Raising a lower bound with T1 and T2 operators, a few at a time: 6 electrons in 5 orbitals of Cr(CO)H₂

Cr(CO)H₂, trigonal planar at the metal. It lies in the yz plane. Bond lengths in Å: C–O 1.15. We keep 6 electrons in 5 localized ROHF/def2-SVP orbitals of the triplet, and freeze the other 34. Filled in the mean field: 1 = πy(C–O), 2 = dxz(Cr). Half filled: 3 = dxy(Cr), 4 = dyz(Cr). Empty: 5 = πy*(C–O).

Let a_p and b_p remove an up and a down electron from orbital p, and E_pq = a_p†a_q + b_p†b_q. Then H = Σ h_pq E_pq + ½ Σ (pq|rs) (E_pq E_rs − δ_qr E_ps) is defined by these rounded integrals, with h_pq = h_qp and (pq|rs) = (qp|rs) = (rs|pq). Any others are set to zero. That can drop small repulsion integrals, apart from their mean field, which we add to h. With that and the rounding, this H is only a model of the active space. Energies are in millihartree.
h11 = −2143, h22 = −2896, h33 = −2953, h44 = −2754, h55 = −1852, h14 = −55, h15 = −33, h45 = 203
(11|11) = 639, (11|22) = 206, (11|33) = 190, (11|44) = 218, (11|55) = 502, (22|22) = 714, (22|33) = 699, (22|44) = 622, (22|55) = 294, (33|33) = 807, (33|44) = 658, (33|55) = 278, (44|44) = 635, (44|55) = 303, (55|55) = 530
(14|14) = 12, (15|15) = 131, (23|23) = 29, (24|24) = 24, (25|25) = 3, (34|34) = 26, (35|35) = 2, (45|45) = 50
(11|14) = −45, (11|15) = −103, (11|45) = 75, (22|14) = 25, (22|15) = 35, (22|45) = −105, (33|14) = 25, (33|15) = 30, (33|45) = −122, (44|14) = 24, (44|15) = 32, (44|45) = −105, (55|14) = −4, (55|15) = 26, (55|45) = 56
(14|15) = 35, (14|45) = −8, (15|45) = −4, (24|25) = −6, (34|35) = −8

E₀ is the lowest energy of this finite-basis H for 6 electrons with total spin 1. ⟨H⟩ is linear in the moments γ_pq = ⟨E_pq⟩ and Γ(pq|rs) = ⟨E_pq E_rs⟩ − δ_qr γ_ps, the spin-free one- and two-electron reduced density matrices (RDMs). As H is real, we can take the state to be real, with γ_pq = γ_qp and Γ(pq|rs) = Γ(rs|pq) = Γ(qp|sr). Minimizing ⟨H⟩ over all values of the moments that meet a chosen set of necessary conditions is a semidefinite program, and gives a lower bound (the variational 2-RDM method, or bootstrap).

Our operators are the excitations E_pq, the triplet excitations M_pq = √6 b_p†a_q, the singlet pairs S_pq = b_q a_p + b_p a_q, the triplet pairs T_pq = √6 a_q a_p, the hole pairs S† and T†, and c_p = √2 a_p and c†. The square roots only clear fractions. Averaging a state over all directions of its spin leaves γ and Γ unchanged, so we always do so, for trial states too. Then γ and Γ determine the averages of our operators' products, through ⟨a_p†a_q⟩ = γ_pq/2, ⟨a_p†b_r†b_s a_q⟩ = [2Γ(pq|rs) + Γ(ps|rq)]/6 and ⟨a_p†a_r†a_s a_q⟩ = [Γ(pq|rs) − Γ(ps|rq)]/6, and the same with a and b exchanged.

The N-representability conditions that we impose are:
- Sum rules, two for the number of electrons and one for the total spin: Σ γ_pp = 6, Σ_r Γ(pq|rr) = 5γ_pq and Σ Γ(pq|qp) = −10.
- The square O†O has ⟨O†O⟩ ≥ 0 for every real combination O of the operators in a chosen basis, so that their moment matrix ⟨A†B⟩ is positive semidefinite. It has a block for each type of operator, and the constant 1 counts as type E. Complete blocks give the P (S, T), Q (S†, T†) and G (E, M) conditions.

For a cubic operator O, the three-body terms cancel in the anticommutator {O†, O} = O†O + OO†, which we take as its square. So ⟨{O†, O}⟩ ≥ 0 is one more condition on the same moments (Erdahl). Cubic operators in the basis get blocks of their own, with entries ⟨{A†, B}⟩. The blocks Ec and Ma hold the products E_pq c_r (spin 1/2) and M_pq a_r (spin 3/2), and if complete they give the T2 condition. Sc and Ta hold S_pq c_r (spin 1/2) and T_pq a_r (spin 3/2), and give T1. Not all are independent, as S_pq c_r + S_qr c_p + S_rp c_q = 0. As in the T2′ condition, block Ec can also take linear operators L′ and L″, through ⟨(O + L′)†(O + L′) + (O + L″)(O + L″)†⟩ ≥ 0. We still write this as ⟨{O†, O}⟩, counting L′ and L″ among O's terms and marking them, as in c1′ and c1″.

This H is small enough to diagonalize, so we do that first. To make a trial state, we take the main kets of the exact lowest state, and optimize and round their amplitudes. This trial state, which we don't normalize, gives an upper bound. In its kets, pq creates the singlet pair a_p†b_q† + a_q†b_p†, pp creates a_p†b_p†, and a lone p creates a_p†.
ψ = 500|11 22 3 4⟩ − 64|22 55 3 4⟩ + 22|22 44 3 5⟩ + 12|22 44 1 3⟩ + 11|22 45 1 3⟩ + 9|15 22 3 4⟩ − 6|11 22 3 5⟩ − 6|11 44 3 5⟩
Its energy is U ≈ −9601.694, and its correlation energy, counted from its first ket, is 18.7. The orbitals hold 1.96, 2.00, 1.00, 1.00 and 0.04 electrons. By the gap we mean U minus the lower bound, and by a gain or loss a rise or fall of the lower bound. We also use E₀ to judge our progress and decide when to stop.

We start with every linear and quadratic operator in the basis. The bound is then −9603.105.

At each step we look for single operators or small groups that would rule out the current minimizer, and shortlist them, mainly by cheap estimates that use ψ. We try each candidate by solving again, and keep the one that raises the bound most per operator. Those that we show or work through are picked afterwards: the winner, and a sample that favours large gains and violations. Choices are made before rounding, and ties or very near ties are broken arbitrarily. Gains, losses and computed bounds follow from the rounded gaps, so a very small gain or loss shows as zero. Moments, matrix entries, weights and other diagnostics are each rounded from unrounded values, so they can disagree in the last digits, or show as zero when small. Numbers are computed in floating point unless they are called proved. Proved bounds are rounded outwards, and the windows between them come from the printed numbers, as do percentages. By the minimizer we mean the optimal moments, taken near their analytic centre if they aren't unique.

The dual solution is a certificate: it writes ⟨H⟩ as the bound plus nonnegative terms, such as weighted squares. A term's slack is its value in ψ, so the slacks add up to the gap and show where the bound, or ψ, falls short. In a tight certificate, an operator's square can therefore have a large weight only if the operator nearly annihilates ψ. A certificate's split into squares isn't unique, so squares that we quote in different places can come from different splits. If a square averages to −v at the minimizer, forcing it up to zero should raise the bound by about kv²/2, where k is its stiffness. A new operator often gains more than that, since it allows other squares too. One extra solve gives the stiffness of every square: 1/k = gᵀ(∇²Φ)⁻¹g, where g is the gradient of that average with respect to the independent moments, and Φ = −μ Σ log det is the interior-point solver's barrier, summed over the blocks and scalar inequalities, at the central path's point with μ = gap/200.

Step 1. The gap is 1.411. We try 23 candidates, and show 11.
Terms with most slack, taking at most one from each block: the square of M55 − 0.63 M11 + 0.57 M15 − 0.14 M45 + … with weight 22 has 0.44; the square of S55 + 0.43 S45 + 0.2 S44 + 0.14 S11 + … with weight 55 has 0.28; the square of S22† + 0.66 S15† − 0.64 S11† + 0.22 S33† + … with weight 28 has 0.12.
(a) The minimizer has Γ(45|54) = 0.007 (−0.017 in ψ; coefficient 50 in ⟨H⟩) and Γ(55|55) = 0.041 (0.032 in ψ). For A = M54a5,
⟨{A†, A}⟩ = 3γ55 − Γ(44|55) − 2Γ(45|54) − 3Γ(55|55) = −0.038
So O = A has ⟨{O†, O}⟩ = −0.038, against 0.0084 in ψ.
Adding M54a5 would give the enlarged matrix the lowest eigenvalue −0.038, whose eigenvector's square has stiffness 410, which suggests a gain of 0.30. It gains 0.252.
(b) The minimizer has γ45 = 0.014 (−0.005 in ψ; coefficient 406 in ⟨H⟩) and γ55 = 0.044 (0.037 in ψ). For A = S55c1 and B = S45c1,
⟨{A†, A}⟩ = 8 − 4γ11 − 8γ55 + 4Γ(11|55) + 4Γ(55|55) = 0.021
⟨{A†, B}⟩ = −4γ45 + 2Γ(11|45) + 4Γ(45|55) = −0.049, ⟨{B†, B}⟩ = 4 − 2γ11 − 2γ44 − 2γ55 + Γ(11|44) + Γ(11|55) + 2Γ(44|55) + 2Γ(45|54) = 0.048
So O = A + 0.8B has ⟨{O†, O}⟩ = −0.027, against 0.0026 in ψ.
Adding S45c1 and S55c1 would give eigenvalue −0.016 and stiffness 4400, so we expect 0.56. They gain 0.406, though neither helps alone.
(c) The minimizer has Γ(55|55) = 0.041 (0.032 in ψ) and Γ(14|45) = 0.06 (0.01 in ψ; coefficient −16 in ⟨H⟩). For A = M51a5 and B = M44a5,
⟨{A†, A}⟩ = 3γ55 − Γ(11|55) − 2Γ(15|51) − 3Γ(55|55) = 0.0058
⟨{A†, B}⟩ = −2Γ(14|45) − Γ(15|44) = −0.158, ⟨{B†, B}⟩ = 3γ44 − 3Γ(44|44) − Γ(44|55) − 2Γ(45|54) = 2.91
So O = A + 0.05B has ⟨{O†, O}⟩ = −0.0027, against 0.010 in ψ.
Adding M44a5 and M51a5 would give eigenvalue −0.0027 and stiffness 4600, so we expect 0.017. They gain 0.024, though neither helps alone.
Gains from other candidates: E31c5 → 0.066; E41c5 and E51c5 → 0.005; E43c1 → 0.032; S14c5 → 0.010; S14c5 and S15c4 → 0.069; S15c3 and S35c1 → 0.085; S44c5 → 0.035; T14a5 → 0.129.
We keep M54a5, which takes two electrons from dyz(Cr) and πy*(C–O) and puts one into πy*(C–O).

Step 2. The gap is 1.159. We try 30 candidates, and show 10.
Slack in each block or other part of the certificate, leaving out any that rounds to zero: E 0.27, M 0.18, S 0.33, S† 0.18, T† 0.09, Ma 0.11.
The minimizer has γ45 = 0.011 (−0.005 in ψ; coefficient 406 in ⟨H⟩) and γ55 = 0.042 (0.037 in ψ). For A = S45c1 and B = S55c1,
⟨{A†, A}⟩ = 4 − 2γ11 − 2γ44 − 2γ55 + Γ(11|44) + Γ(11|55) + 2Γ(44|55) + 2Γ(45|54) = 0.008
⟨{A†, B}⟩ = −4γ45 + 2Γ(11|45) + 4Γ(45|55) = −0.026, ⟨{B†, B}⟩ = 8 − 4γ11 − 8γ55 + 4Γ(11|55) + 4Γ(55|55) = 0.015
So O = A + 0.9B has ⟨{O†, O}⟩ = −0.027, against 0.0044 in ψ.
Adding S45c1 and S55c1 would give eigenvalue −0.014 and stiffness 5300, so we expect 0.52. They gain 0.320, though neither helps alone.
Other candidates:
add | lowest eigenvector of the enlarged matrix | eigenvalue −v | eigenvector's square in ψ | k | kv²/2 | gain
E14c4 | E14c4 | −0.0030 | 0.0046 | 1300 | 0.006 | 0.008
E31c5 | E31c5 | −0.027 | 0.0028 | 260 | 0.095 | 0.034
E34c5 | E34c5 | −0.018 | 0.0031 | 580 | 0.094 | 0.079
M14a5, M41a5, M51a5 | 0.9 M51a5 − 0.5 M41a5 − 0.2 M54a5 − 0.04 M14a5 | −0.012 | 0.0022 | 2500 | 0.18 | 0.205
M53a5 | M53a5 | −0.030 | 0.015 | 94 | 0.042 | 0.032
S13c5 | S13c5 | −0.026 | 0.0028 | 310 | 0.10 | 0.032
S13c5, S15c3 | 0.9 S13c5 − 0.5 S15c3 | −0.042 | 0.0079 | 110 | 0.10 | 0.035
S15c3, S35c1 | 0.8 S15c3 + 0.6 S35c1 | −0.016 | 0.0028 | 790 | 0.10 | 0.035
S44c5 | S44c5 | −0.035 | 0.0087 | 120 | 0.074 | 0.043
We keep S45c1 and S55c1. Since S45c1 takes an electron from the nearly empty πy*(C–O), and its adjoint puts an electron into the nearly full πy(C–O), both nearly annihilate ψ, and its square averages to only 0.0078 there. The new certificate has S45c1 in the square of S55c1 + 0.87 S45c1, with weight 21, and its cross terms with S45c1 supply 73 of the coefficient 150 of Γ(11|45) in ⟨H⟩.

Step 3. The gap is 0.839. We try 36 candidates, and show 8.
Terms with most slack: the square of M15 − 0.37 M11 − 0.15 M51 + 0.13 M55 + … with weight 74 has 0.15; the square of S22† + 0.6 S15† − 0.57 S11† + 0.26 S33† + … with weight 26 has 0.14.
(a) The minimizer has γ45 = 0.006 (−0.005 in ψ; coefficient 406 in ⟨H⟩) and γ55 = 0.0395 (0.0366 in ψ). For A = S55c1, B = S45c1 and C = S44c1,
⟨{A†, A}⟩ = 8 − 4γ11 − 8γ55 + 4Γ(11|55) + 4Γ(55|55) = 0.010
⟨{A†, B}⟩ = −4γ45 + 2Γ(11|45) + 4Γ(45|55) = −0.011, ⟨{B†, B}⟩ = 4 − 2γ11 − 2γ44 − 2γ55 + Γ(11|44) + Γ(11|55) + 2Γ(44|55) + 2Γ(45|54) = 0.013
⟨{A†, C}⟩ = 4Γ(45|45) = −0.032, ⟨{B†, C}⟩ = −4γ45 + 2Γ(11|45) + 4Γ(44|45) = −0.006, ⟨{C†, C}⟩ = 8 − 4γ11 − 8γ44 + 4Γ(11|44) + 4Γ(44|44) = 0.10
So O = A + 0.6B + 0.3C has ⟨{O†, O}⟩ = −0.011, against 0.0029 in ψ.
Adding S44c1 would give eigenvalue −0.0080 and stiffness 3300, so we expect 0.11. It gains 0.134.
(b) The minimizer has Γ(55|55) = 0.036 (0.032 in ψ) and Γ(14|45) = 0.046 (0.013 in ψ; coefficient −16 in ⟨H⟩). For A = M51a5, B = M14a5 and C = M44a5,
⟨{A†, A}⟩ = 3γ55 − Γ(11|55) − 2Γ(15|51) − 3Γ(55|55) = 0.005
⟨{A†, B}⟩ = −3Γ(14|15) = 0.14, ⟨{B†, B}⟩ = 3γ11 − 2Γ(11|44) − 2Γ(11|55) − Γ(14|41) − Γ(15|51) + Γ(44|55) − Γ(45|54) = 2.94
⟨{A†, C}⟩ = −2Γ(14|45) − Γ(15|44) = −0.14, ⟨{B†, C}⟩ = 3γ14 − 3Γ(14|44) − 2Γ(14|55) − Γ(15|54) = 0.00, ⟨{C†, C}⟩ = 3γ44 − 3Γ(44|44) − Γ(44|55) − 2Γ(45|54) = 2.96
So O = A − 0.05B + 0.05C has ⟨{O†, O}⟩ = −0.0083, against 0.0036 in ψ.
Adding M14a5, M44a5 and M51a5 would give eigenvalue −0.010 and stiffness 3200, so we expect 0.16. They gain 0.183, and separately they gain 0.004, 0.001 and 0.041.
(c) The minimizer has γ44 = 1.010 (1.002 in ψ) and Γ(44|55) = 0.034 (0.039 in ψ). For A = S44c5,
⟨{A†, A}⟩ = 8 − 8γ44 − 4γ55 + 4Γ(44|44) + 4Γ(44|55) = −0.023
So O = A has ⟨{O†, O}⟩ = −0.023, against 0.0087 in ψ.
Adding S44c5 would give eigenvalue −0.025 and stiffness 100, so we expect 0.031. It gains 0.081.
Gains from other candidates: E31c5 → 0.025; E34c5 → 0.039; S11c4 → 0.133; S13c5 → 0.029; S14c5 → 0.001.
We keep S44c1, which takes three electrons from πy(C–O) and dyz(Cr).

Step 4. The gap is 0.705. We try 36 candidates, and show 10.
Slack by part: E 0.13, M 0.18, S 0.02, S† 0.19, T† 0.03, Ma 0.08, Sc 0.08.
(a) The minimizer has γ45 = 0.004 (−0.005 in ψ; coefficient 406 in ⟨H⟩). For A = S45c1, B = S55c1 and C = S11c4,
⟨{A†, A}⟩ = 4 − 2γ11 − 2γ44 − 2γ55 + Γ(11|44) + Γ(11|55) + 2Γ(44|55) + 2Γ(45|54) = 0.0115
⟨{A†, B}⟩ = −4γ45 + 2Γ(11|45) + 4Γ(45|55) = −0.0098, ⟨{B†, B}⟩ = 8 − 4γ11 − 8γ55 + 4Γ(11|55) + 4Γ(55|55) = 0.009
⟨{A†, C}⟩ = 2γ15 − 2Γ(11|15) − 2Γ(14|45) − 2Γ(15|44) = −0.196, ⟨{B†, C}⟩ = −4Γ(15|45) = 0.00, ⟨{C†, C}⟩ = 8 − 8γ11 − 4γ44 + 4Γ(11|11) + 4Γ(11|44) = 4.01
So O = A + 0.7B + 0.05C has ⟨{O†, O}⟩ = −0.0074, against 0.0019 in ψ.
Adding S11c4 would give eigenvalue −0.0052 and stiffness 9600, so we expect 0.13. It gains 0.176.
(b) The minimizer has Γ(33|55) = 0.046 (0.037 in ψ). For A = E53c3,
⟨{A†, A}⟩ = γ55 + Γ(33|33) − Γ(33|55) = −0.0036
So O = A has ⟨{O†, O}⟩ = −0.0036, against 0 in ψ.
Adding E53c3 would give eigenvalue −0.0036 and stiffness 1800, so we expect 0.012. It gains 0.016.
(c) The minimizer has Γ(13|31) = −0.994 (−0.982 in ψ; coefficient 0 in ⟨H⟩) and Γ(33|55) = 0.046 (0.037 in ψ). For A = E31c5,
⟨{A†, A}⟩ = 2γ33 + Γ(11|55) + 2Γ(13|31) − Γ(33|55) = −0.028
So O = A has ⟨{O†, O}⟩ = −0.028, against 0.0028 in ψ.
Adding E31c5 would give eigenvalue −0.028 and stiffness 250, so we expect 0.10. It gains 0.029.
Gains from other candidates: E43c1 → 0.005; M11a5 and M22a5 → 0.015; M51a5 → 0.072; M53a5 → 0.002; S13c5 → 0.029; S33c1 → 0.012; T14a5 → 0.001.
We keep S11c4, which takes three electrons from πy(C–O) and dyz(Cr). To see why S45c1 and S11c4 go together, note that S45c1|22 45 1 3⟩ = −S11c4|11 22 3 4⟩ and S45c1|15 22 3 4⟩ = −0.5 S11c4|11 22 3 4⟩. In ψ, |22 45 1 3⟩, |15 22 3 4⟩ and |11 22 3 4⟩ have amplitudes 11, 9 and 500, so they cancel in S45c1 + 0.031 S11c4. Its square averages to 0.0031 in ψ, against 0.0078 for S45c1 alone. The new certificate has S11c4 in the square of S55c1 + 0.84 S45c1 + 0.11 S44c1 + 0.03 S11c4, with weight 35, and its cross terms with S11c4 supply −3.9 of the coefficient −16 of Γ(14|45) in ⟨H⟩.

Step 5. The gap is 0.529. We try 33 candidates, and show 9.
Slack by part: E 0.07, M 0.11, S 0.03, S† 0.17, T† 0.06, Ma 0.08, Sc 0.01.
Terms with most slack: the square of S22† − 0.42 S11† + 0.39 S15† + 0.26 S33† + … with weight 28 has 0.13; the square of M15 + 0.26 M55 − 0.23 M11 − 0.14 M51 + … with weight 80 has 0.08; the square of M54a5 with weight 10 has 0.08.
(a) The minimizer has Γ(13|31) = −0.995 (−0.982 in ψ; coefficient 0 in ⟨H⟩). For A = E31c5,
⟨{A†, A}⟩ = 2γ33 + Γ(11|55) + 2Γ(13|31) − Γ(33|55) = −0.029
So O = A has ⟨{O†, O}⟩ = −0.029, against 0.0028 in ψ.
Adding E31c5 would give eigenvalue −0.029 and stiffness 260, so we expect 0.11. It gains 0.028.
(b) The minimizer has Γ(55|55) = 0.0344 (0.0321 in ψ) and Γ(45|54) = −0.0137 (−0.0167 in ψ; coefficient 50 in ⟨H⟩). For A = M54a5 and B = M51a5,
⟨{A†, A}⟩ = 3γ55 − Γ(44|55) − 2Γ(45|54) − 3Γ(55|55) = 0
⟨{A†, B}⟩ = −Γ(14|55) − 2Γ(15|54) = 0.0078, ⟨{B†, B}⟩ = 3γ55 − Γ(11|55) − 2Γ(15|51) − 3Γ(55|55) = 0.006
So O = A − 0.7B has ⟨{O†, O}⟩ = −0.0080, against 0.0038 in ψ.
Adding M51a5 would give eigenvalue −0.0053 and stiffness 6100, so we expect 0.086. It gains 0.060.
Gains from other candidates: M14a5 → 0.006; M14a5 and M44a5 → 0.012; S11c5 → 0.004; S13c5 → 0.027; S14c5 → 0.026; S44c5 → 0.014; T12a5 → 0.001.
We keep M51a5, which takes two electrons from πy(C–O) and πy*(C–O) and puts one into πy*(C–O). The new certificate has M51a5 in the square of M54a5 − 0.64 M51a5, with weight 11.

Step 6. The gap is 0.469. We try 29 candidates, and show 7.
(a) The minimizer has Γ(14|41) = −0.988 (−0.982 in ψ; coefficient 12 in ⟨H⟩). For A = S14c5,
⟨{A†, A}⟩ = 4 − 2γ11 − 2γ44 − 2γ55 + 2Γ(11|44) + Γ(11|55) + 2Γ(14|41) + Γ(44|55) = −0.0054
So O = A has ⟨{O†, O}⟩ = −0.0054, against 0.00031 in ψ.
Adding S14c5 would give eigenvalue −0.0071 and stiffness 150, so we expect 0.004. It gains 0.030.
(b) The minimizer has Γ(13|31) = −0.996 (−0.982 in ψ; coefficient 0 in ⟨H⟩). For A = E31c5,
⟨{A†, A}⟩ = 2γ33 + Γ(11|55) + 2Γ(13|31) − Γ(33|55) = −0.029
So O = A has ⟨{O†, O}⟩ = −0.029, against 0.0028 in ψ.
Adding E31c5 would give eigenvalue −0.029 and stiffness 220, so we expect 0.093. It gains 0.021.
Gains from other candidates: M14a5 → 0.014; S13c5 → 0.021; S15c4 → 0.030; S33c1 → 0.008; S44c5 → 0.005.
We keep S14c5, which takes three electrons from πy(C–O), dyz(Cr) and πy*(C–O). Since S14c5 takes an electron from the nearly empty πy*(C–O), and its adjoint puts an electron into the nearly full πy(C–O), both nearly annihilate ψ, and its square averages to only 0.0003 there. The new certificate has S14c5 in the square of S55c1 + 0.99 S45c1 + 0.76 S14c5 + 0.13 S44c1 + …, with weight 12.

Step 7. The gap is 0.439. We try 31 candidates, and show 8.
(a) The minimizer has Γ(13|31) = −0.996 (−0.982 in ψ; coefficient 0 in ⟨H⟩). For A = E31c5,
⟨{A†, A}⟩ = 2γ33 + Γ(11|55) + 2Γ(13|31) − Γ(33|55) = −0.029
So O = A has ⟨{O†, O}⟩ = −0.029, against 0.0028 in ψ.
Adding E31c5 would give eigenvalue −0.029 and stiffness 300, so we expect 0.13. It gains 0.024.
(b) For A = S33c1,
⟨{A†, A}⟩ = 8 − 4γ11 − 8γ33 + 4Γ(11|33) + 4Γ(33|33) = −0.010
So O = A has ⟨{O†, O}⟩ = −0.010, against 0 in ψ.
Adding S33c1 would give eigenvalue −0.018 and stiffness 81, so we expect 0.013. It gains 0.009.
(c) The minimizer has Γ(55|55) = 0.0339 (0.0321 in ψ) and Γ(14|45) = 0.031 (0.013 in ψ; coefficient −16 in ⟨H⟩). For A = M51a5, B = M14a5 and C = M44a5,
⟨{A†, A}⟩ = 3γ55 − Γ(11|55) − 2Γ(15|51) − 3Γ(55|55) = 0.0067
⟨{A†, B}⟩ = −3Γ(14|15) = 0.138, ⟨{B†, B}⟩ = 3γ11 − 2Γ(11|44) − 2Γ(11|55) − Γ(14|41) − Γ(15|51) + Γ(44|55) − Γ(45|54) = 2.98
⟨{A†, C}⟩ = −2Γ(14|45) − Γ(15|44) = −0.108, ⟨{B†, C}⟩ = 3γ14 − 3Γ(14|44) − 2Γ(14|55) − Γ(15|54) = 0.01, ⟨{C†, C}⟩ = 3γ44 − 3Γ(44|44) − Γ(44|55) − 2Γ(45|54) = 2.98
So O = A − 0.05B + 0.04C has ⟨{O†, O}⟩ = −0.0036, against 0.0024 in ψ.
Adding M14a5 and M44a5 would give eigenvalue −0.0041 and stiffness 12000, so we expect 0.10. They gain 0.083, and separately they gain 0.023 and 0.011.
Gains from other candidates: E53c3 → 0.006; M11a4, M14a5 and M44a5 → 0.107; S13c5 → 0.023; S44c5 → 0.012; T14a5 → 0.005.
We keep M14a5 and M44a5. The new certificate has M14a5 in the square of M51a5 − 0.17 M54a5 − 0.04 M14a5 + 0.03 M44a5, with weight 29.

Step 8. The gap is 0.356. We try 27 candidates, and show 7.
add | eigenvector | −v | in ψ | k | kv²/2 | gain
E31c5 | E31c5 | −0.027 | 0.0028 | 250 | 0.091 | 0.021
M11a4 | 0.9 M51a5 + 0.4 M11a4 − 0.3 M54a5 − 0.05 M14a5 + … | −0.0013 | 0.0016 | 16000 | 0.014 | 0.024
M13a5, M51a3, M53a5 | M53a5 − 0.021 M13a5 + 0.021 M51a3 | −0.0089 | 0.011 | 130 | 0.005 | 0.005
M21a4, M21a5, M41a2 | M21a5 + 0.3 M21a4 + 0.04 M41a2 | −0.0021 | 0.0042 | 1100 | 0.002 | 0.005
M22a5 | 0.8 M22a5 − 0.6 M51a5 + 0.2 M54a5 + … | −0.00054 | 0.00030 | 770 | <0.001 | 0.002
S13c5 | S13c5 | −0.027 | 0.0028 | 270 | 0.10 | 0.021
S33c1 | 0.8 S33c1 − 0.4 S45c1 − 0.2 S55c1 + 0.2 S14c5 + … | −0.020 | 0.0003 | 82 | 0.016 | 0.019
We keep M11a4, which takes two electrons from πy(C–O) and dyz(Cr) and puts one into πy(C–O).

Step 9. The gap is 0.332. We try 28 candidates, and show 6.
Slack by part: E 0.060, M 0.030, S 0.033, S† 0.153, T† 0.013, Ma 0.031, Sc 0.012.
add | eigenvector | −v | in ψ | k | kv²/2 | gain
E31c5 | E31c5 | −0.029 | 0.0028 | 230 | 0.10 | 0.021
E34c3, E53c3, c4′ | 0.9 E53c3 − 0.3 c4′ − 0.3 E34c3 | −0.0039 | 0.00049 | 1300 | 0.010 | 0.012
E34c5 | E34c5 | −0.0010 | 0.0031 | 240 | <0.001 | 0.000
M22a5 | 0.8 M22a5 − 0.4 M51a5 + 0.2 M54a5 − 0.1 M11a4 + … | −0.00061 | 0.00023 | 550 | <0.001 | 0.001
M51a4 | 0.7 M51a5 + 0.7 M11a4 − 0.2 M54a5 + 0.03 M51a4 + … | −0.00087 | 0.0010 | 22000 | 0.008 | 0.014
S13c5 | S13c5 | −0.028 | 0.0028 | 250 | 0.10 | 0.021
We keep E31c5, which takes two electrons from πy(C–O) and πy*(C–O) and puts one into dxy(Cr).

Step 10. The gap is 0.311. We try 31 candidates, and show 9.
Terms with most slack: the square of S22† + 0.26 S33† + 0.19 S44† − 0.09 S45† + … with weight 30 has 0.12; the square of M51a5 − 0.38 M54a5 + 0.31 M11a4 − 0.05 M14a5 + … with weight 27 has 0.031.
add | eigenvector | −v | in ψ | k | kv²/2 | gain
E35c1, E43c1 | 0.6 E43c1 + 0.5 E31c5 − 0.5 E35c1 | −0.0054 | 0.0034 | 420 | 0.006 | 0.007
E53c3 | E53c3 | −0.0027 | 0 | 1300 | 0.005 | 0.006
M11a5, M51a4 | 0.7 M11a4 + 0.6 M51a5 − 0.3 M11a5 − 0.2 M54a5 + … | −0.0015 | 0.00062 | 17000 | 0.019 | 0.024
M51a4 | 0.7 M51a5 + 0.7 M11a4 − 0.2 M54a5 + 0.03 M51a4 + … | −0.00095 | 0.0010 | 22000 | 0.010 | 0.015
M41a4, M51a4 | 0.9 M11a4 + 0.5 M51a5 − 0.2 M54a5 − 0.05 M14a5 + … | −0.0019 | 0.00023 | 13000 | 0.023 | 0.030
S22c1 | 0.7 S45c1 − 0.7 S14c5 − 0.2 S55c1 − 0.024 S22c1 + … | −0.0035 | 0.0050 | 1800 | 0.011 | 0.015
S22c5 | S14c5 + 0.2 S55c1 − 0.1 S45c1 − 0.04 S22c5 + … | −0.00019 | 0.0010 | 14000 | <0.001 | 0.002
S33c1 | 0.9 S33c1 − 0.3 S45c1 + 0.2 S14c5 − 0.1 S55c1 + … | −0.013 | 0.0002 | 83 | 0.007 | 0.007
S44c5 | 0.9 S44c5 + 0.3 S14c5 − 0.2 S45c1 + 0.07 S55c1 + … | −0.0084 | 0.0011 | 79 | 0.003 | 0.003
We keep M51a4, which takes two electrons from πy(C–O) and dyz(Cr) and puts one into πy*(C–O).

Step 11. The gap is 0.296. We try 29 candidates, and show 11.
(a) The minimizer has Γ(33|55) = 0.043 (0.037 in ψ). For A = E53c3,
⟨{A†, A}⟩ = γ55 + Γ(33|33) − Γ(33|55) = −0.0029
So O = A has ⟨{O†, O}⟩ = −0.0029, against 0 in ψ.
Adding E53c3 would give eigenvalue −0.0029 and stiffness 1200, so we expect 0.005. It gains 0.005.
(b) The minimizer has Γ(24|25) = 0.042 (0.012 in ψ; coefficient −12 in ⟨H⟩). For A = S45c1, B = S14c5, C = S11c4 and D = S22c1,
⟨{A†, A}⟩ = 4 − 2γ11 − 2γ44 − 2γ55 + Γ(11|44) + Γ(11|55) + 2Γ(44|55) + 2Γ(45|54) = 0.0082
⟨{A†, B}⟩ = −2 + γ11 + γ44 + γ55 − Γ(11|44) − Γ(14|41) + Γ(15|51) − Γ(44|55) − Γ(45|54) = −0.0006, ⟨{B†, B}⟩ = 4 − 2γ11 − 2γ44 − 2γ55 + 2Γ(11|44) + Γ(11|55) + 2Γ(14|41) + Γ(44|55) = 0.0006
⟨{A†, C}⟩ = 2γ15 − 2Γ(11|15) − 2Γ(14|45) − 2Γ(15|44) = −0.152, ⟨{B†, C}⟩ = 2γ15 − 2Γ(11|15) + 2Γ(14|45) = 0.028, ⟨{C†, C}⟩ = 8 − 8γ11 − 4γ44 + 4Γ(11|11) + 4Γ(11|44) = 3.99
⟨{A†, D}⟩ = 4Γ(24|25) = 0.167, ⟨{B†, D}⟩ = −2Γ(24|25) = −0.084, ⟨{C†, D}⟩ = −4Γ(12|42) = 0.00, ⟨{D†, D}⟩ = 8 − 4γ11 − 8γ22 + 4Γ(11|22) + 4Γ(22|22) = 7.84
So O = A − 0.9B + 0.04C − 0.03D has ⟨{O†, O}⟩ = −0.0055, against 0.0069 in ψ.
Adding S22c1 would give eigenvalue −0.0037 and stiffness 2400, so we expect 0.016. It gains 0.023.
Gains from other candidates: E31c1 → 0.001; E34c5 → 0.002; M11a5 → 0.009; M11a5 and M41a4 → 0.023; M22a4 → 0.001; M41a4 → 0.015; S22c4 and S44c5 → 0.013; S33c1 → 0.005; S55c4 → 0.011.
We keep S22c1, which takes three electrons from πy(C–O) and dxz(Cr).

Step 12. The gap is 0.273. We try 32 candidates, and show 8.
(a) The minimizer has Γ(35|53) = −0.023 (−0.019 in ψ; coefficient 2 in ⟨H⟩) and Γ(33|55) = 0.043 (0.037 in ψ). For A = E31c5 and B = E35c1,
⟨{A†, A}⟩ = 2γ33 + Γ(11|55) + 2Γ(13|31) − Γ(33|55) = 0
⟨{A†, B}⟩ = −γ33 − Γ(13|31) + Γ(15|51) − Γ(35|53) = 0.0043, ⟨{B†, B}⟩ = 2γ33 − Γ(11|33) + Γ(11|55) + 2Γ(35|53) = 0.001
So O = A − 0.9B has ⟨{O†, O}⟩ = −0.0069, against 0.0033 in ψ.
Adding E35c1 would give eigenvalue −0.0037 and stiffness 400, so we expect 0.003. It gains 0.005.
(b) The minimizer has Γ(33|55) = 0.043 (0.037 in ψ). For A = E53c3,
⟨{A†, A}⟩ = γ55 + Γ(33|33) − Γ(33|55) = −0.0031
So O = A has ⟨{O†, O}⟩ = −0.0031, against 0 in ψ.
Adding E53c3 would give eigenvalue −0.0031 and stiffness 1100, so we expect 0.005. It gains 0.006.
(c) For A = M11a4, B = M14a5, C = M51a4 and D = M41a4,
⟨{A†, A}⟩ = 3γ11 − 3Γ(11|11) − Γ(11|44) − 2Γ(14|41) = 0.01126
⟨{A†, B}⟩ = 3Γ(11|15) + Γ(14|45) − Γ(15|44) = 0.1425, ⟨{B†, B}⟩ = 3γ11 − 2Γ(11|44) − 2Γ(11|55) − Γ(14|41) − Γ(15|51) + Γ(44|55) − Γ(45|54) = 2.98
⟨{A†, C}⟩ = 3γ15 − 3Γ(11|15) − Γ(14|45) − 2Γ(15|44) = −0.1370, ⟨{B†, C}⟩ = 3Γ(15|15) = −0.75, ⟨{C†, C}⟩ = 3γ55 + Γ(11|44) − 2Γ(11|55) − Γ(14|41) − Γ(15|51) − 2Γ(44|55) − Γ(45|54) = 2.99
⟨{A†, D}⟩ = 3γ14 − 3Γ(11|14) − 3Γ(14|44) = −0.080, ⟨{B†, D}⟩ = 3Γ(14|15) = −0.13, ⟨{C†, D}⟩ = 3γ45 − 2Γ(11|45) − Γ(14|51) − 3Γ(44|45) = 0.00, ⟨{D†, D}⟩ = 3γ44 − Γ(11|44) − 2Γ(14|41) − 3Γ(44|44) = 2.99
So O = A − 0.04B + 0.04C + 0.03D has ⟨{O†, O}⟩ = −0.00095, against 0.00039 in ψ.
Adding M41a4 would give eigenvalue −0.0012 and stiffness 18000, so we expect 0.013. It gains 0.022.
Gains from other candidates: E34c5 → 0.002; E34c5 and E35c1 → 0.013; S33c1 → 0.006; S44c5 → 0.008; S55c4 → 0.016.
We keep M41a4, which takes two electrons from πy(C–O) and dyz(Cr) and puts one into dyz(Cr).

Step 13. The gap is 0.251. We try 30 candidates, and show 10.
(a) For A = S33c1,
⟨{A†, A}⟩ = 8 − 4γ11 − 8γ33 + 4Γ(11|33) + 4Γ(33|33) = −0.015
So O = A has ⟨{O†, O}⟩ = −0.015, against 0 in ψ.
Adding S33c1 would give eigenvalue −0.016 and stiffness 73, so we expect 0.009. It gains 0.009.
(b) The minimizer has Γ(44|55) = 0.0366 (0.0385 in ψ) and γ55 = 0.0374 (0.0366 in ψ). For A = S44c5 and B = S11c4,
⟨{A†, A}⟩ = 8 − 8γ44 − 4γ55 + 4Γ(44|44) + 4Γ(44|55) = −0.002
⟨{A†, B}⟩ = −4Γ(14|15) = 0.18, ⟨{B†, B}⟩ = 8 − 8γ11 − 4γ44 + 4Γ(11|11) + 4Γ(11|44) = 4.00
So O = A − 0.04B has ⟨{O†, O}⟩ = −0.010, against 0.0008 in ψ.
Adding S44c5 would give eigenvalue −0.010 and stiffness 77, so we expect 0.004. It gains 0.017.
Gains from other candidates: E31c1, E32c2 and E34c5 → 0.010; E34c5 → 0.004; E35c1 → 0.004; E53c3 → 0.009; M22a5 → 0.001; M41a5 → 0.003; S11c5 → 0.005; S55c4 → 0.011.
We keep S44c5, which takes three electrons from dyz(Cr) and πy*(C–O).

In tables, O combines the new operators, and perhaps some already in the basis, so that its square has a negative average at the minimizer.

Steps 14 to 17, showing only what we keep:
step | gap | add | O | ⟨{O†, O}⟩ | in ψ | gain
14 | 0.234 | S55c4 | S45c1 + 0.03 S11c4 − 0.03 S55c4 − 0.02 S22c1 | −0.0012 | 0.0016 | 0.008
15 | 0.226 | S11c5 | S14c5 − 0.7 S11c5 + 0.03 S55c4 + 0.01 S22c1 | −0.0019 | 0.0011 | 0.014
16 | 0.212 | M11a5, M22a5, M41a5 | M22a5 − 0.6 M51a5 − 0.5 M11a5 + 0.5 M54a5 + 0.4 M41a5 | −0.0012 | 0.00084 | 0.017
17 | 0.195 | E35c1 | E31c5 − 0.8 E35c1 | −0.0053 | 0.0029 | 0.005

Step 18. The gap is 0.190. We try 34 candidates, and show 7.
Terms with most slack: the square of S22† + 0.33 S11† + 0.25 S33† + 0.16 S44† + … with weight 30 has 0.061; the square of S55 + 0.23 S15 + 0.13 S44 − 0.13 S45 + … with weight 56 has 0.030; the square of S14c5 − 0.4 S11c5 + 0.33 S55c1 + 0.06 S45c1 + … with weight 29 has 0.022.
Gains from some candidates: E34c5 → 0.003; E53c3 → 0.003; M21a2 → 0.002; M22a4 → 0.003; S22c4 → 0.004; S33c1 → 0.003; S33c2 → 0.000.
A larger group can help where its members can't. So when progress is slow, we may also add many of a block's operators at once, and repeatedly drop those that the certificate needs least. Of the groups along the way that are small enough for one step (never over 14) and keep over 15% of the gain that the pruning starts with, we take the one that gains most per operator. Blocks that are hardly violated or lack fewer than four operators are left out. A dash means that the operators added gain too little to be worth pruning, or that pruning left no such group. In block Ec the pruning starts from only 64 of the missing operators.
block | lowest eigenvalue if complete | missing operators | gain from all | group left by pruning | its gain | per operator
Ec | −0.0079 | 133 | 0.163 | E13c1, E34c5, E43c4, E53c4, E53c5, E54c3, c3′, c3″ | 0.039 | 0.0049
Ma | −0.0051 | 40 | 0.011 | M12a5, M22a4 | 0.003 | 0.0015
Sc | −0.0057 | 41 | 0.030 | S11c2, S22c4, S33c1, S34c2, S35c2, S55c2 | 0.021 | 0.0035
We keep E13c1, E34c5, E43c4, E53c4, E53c5, E54c3, c3′ and c3″.

Steps 19 to 23, showing only what we keep:
step | gap | add | O | ⟨{O†, O}⟩ | in ψ | gain
19 | 0.151 | M22a4 | M11a4 + 0.5 M11a5 − 0.26 M22a4 + 0.038 M51a4 + 0.034 M41a4 − 0.025 M14a5 | −0.000036 | 0.00014 | 0.007
20 | 0.144 | E55c3 | E53c5 + 0.85 E43c4 + 0.85 c3′ − 0.6 E53c4 − 0.6 E54c3 + 0.6 E55c3 | −0.0021 | 0.0037 | 0.003
21 | 0.141 | E43c1 | c3′ + 0.53 E43c4 + 0.5 E53c5 + 0.47 E13c1 + 0.46 c3″ − 0.3 E43c1 | −0.00014 | 0.00058 | 0.002
22 | 0.139 | E34c1 | E34c5 + 0.6 E31c5 + 0.3 E34c1 + 0.2 E35c1 | −0.00029 | 0.00086 | 0.001
23 | 0.138 | E32c2 | E34c5 + 0.5 E31c5 + 0.3 E34c1 + 0.3 E35c1 − 0.03 E32c2 | −0.00061 | 0.0010 | 0.002

At steps 14, 20 and 22 we also tried adding many operators at once and pruning them, but got no better small group. With 34 operators added, the bound is −9601.830 and the gap is 0.136. We stop here, after trying two more steps and undoing them, because they gain little per operator. The first one's best candidate, S11c2, S12c5 and S55c2, would gain 0.004, which is only 0.0013 per operator. Adding many operators at once and pruning them gives no better small group.

To judge what completing one block would gain, we can add up kv²/2 over the negative eigenvectors that it would have at the last minimizer:
block | lowest eigenvalue | Σ kv²/2 | gain
Ec | −0.0044 | 0.080 | 0.109
Ma | −0.0019 | 0.003 | 0.006
Sc | −0.0024 | 0.006 | 0.008
Ta | 0.0002 | 0 | 0.000
Completing every cubic block would leave a gap of 0.027.

The sum-of-squares certificate for the conditions that we chose, rounded to rational numbers and verified in exact arithmetic, proves E₀ ≥ −9601.830. These are some of its main squares:
weight | operator | slack
198 | S11† + 0.13 S55† + 0.09 S45† + … | 0.002
176 | E11 + E55 + 0.38 E45 − 2.4 + … | 0.016
47 | S55 + 0.18 S44 − 0.15 S45 + 0.13 S15 + … | 0.020
41 | S45c1 + 0.82 S55c1 + 0.16 S14c5 + 0.12 S11c5 + … | 0.002
23 | c3′ + 0.53 E43c4 + 0.52 E53c5 + 0.47 E13c1 + … | 0.007
21 | M11a4 + 0.88 M11a5 + 0.64 M51a5 − 0.43 M54a5 + … | 0.007
The sum E11 + E55 counts the electrons in πy(C–O) and πy*(C–O) together, and that number fluctuates much less than its parts: its variance is 0.0027 in ψ, against 0.073 for E11 alone.

With the trial state, we have proved −9601.830 ≤ E₀ ≤ −9601.693, a window of 0.137, or 0.73% of ψ's correlation energy. Our earlier diagonalization gave E₀ ≈ −9601.718, so the lower bound is off by 0.112 and the upper by 0.025.